Temple and Schur bounds for Fe₃ as a triangle

All 3 sites are Fe³⁺ (s = 5/2). H = Σ J Sᵢ·Sⱼ over 3 bonds (model values, cm⁻¹):
J = 55 on 1–2
J = 50 on 2–3
J = 45 on 1–3
Bound E(S), the lowest energy of total spin S, and find the ground state's spin.

Bounds are rounded outwards (lower ones down, upper ones up), and the squared elements w and the terms of Schur's sum are rounded up. Errors and differences come from the printed numbers.

With S(…) summing spins, H is H₀ = 45 S₁·S₃ + 50 S(1,3)·S₂ plus V = 5 S₁·S₂. If S(1,3) has spin a, H₀ has Kambe's levels ε = −2.5 a(a+1) + 25 S(S+1) − 612.5. Also 5 S₁·S₂ ≥ −5×(5/2)×(5/2 + 1) = −43.75.

By Weyl, a sector's nth level is at least its nth ε − 43.75; ρ is this bound for n = 2. Its first Kambe state has ⟨H⟩ = η ≥ E, where each bond of V adds J × projection factors × the dot product of the groups it joins. V's squared elements w to other states follow from 6j symbols, and only nonzero ones are listed. Temple gives E ≥ η − Σw/(ρ − η) if η < ρ. The Schur complement gives E ≥ L if L < ρ and Σ w/(ε − 43.75 − L) ≤ η − L.

S = 3/2, 4 multiplets: a = 4 at ε = −568.75, 3 at −548.75, 2 at −533.75, 1 at −523.75.
  η = −568.75 + 5×(1/2)×(−25/2) = −600, and ρ = −592.5.
  To a = 3 at −548.75: w = 5²×75/28 < 66.97
  Temple: E ≥ −600 − 66.97/7.5 ≥ −608.93.
  Schur: L = −605.26 works, as 66.97/12.76 ≤ 5.249 ≤ 5.26.

S = 1/2, 2 multiplets: a = 3 at ε = −623.75, 2 at −608.75.
  η = −623.75 + 5×(1/2)×(−10) = −648.75, and ρ = −652.5.
  To a = 2 at −608.75: w = 5²×27/16 < 42.19
  Temple fails, as η ≥ ρ.
  Schur: L = −657.39 works, as 42.19/4.89 ≤ 8.628 ≤ 8.64.

Diagonalization certifies −602.286 ≤ E(3/2) ≤ −602.285. Errors from that upper end, relative to η − E ≈ −600 + 602.285 = 2.285, with Schur and Ritz keeping the lowest Kambe states exactly:
  Weyl: ≥ −612.5 (447%)
  Temple: ≥ −608.93 (291%)
  1 state: ≥ −605.26 (130%), ≤ −600 (100%)
  2 states: ≥ −602.54 (11%), ≤ −602.08 (9.0%)
  3 states: ≥ −602.299 (0.61%), ≤ −602.273 (0.53%)
Second-order perturbation theory, −600 − 66.97/20 ≈ −603.35, is too low by 47% of η − E.

For other spins Weyl gives E(5/2) ≥ −512.5 from a = 5, E(7/2) ≥ −337.5 from a = 5, E(9/2) ≥ −112.5 from a = 5, and no less for the rest. So S = 1/2 is lowest, by between −602.286 + 648.75 = 46.464 and −602.285 + 657.39 = 55.105 cm⁻¹.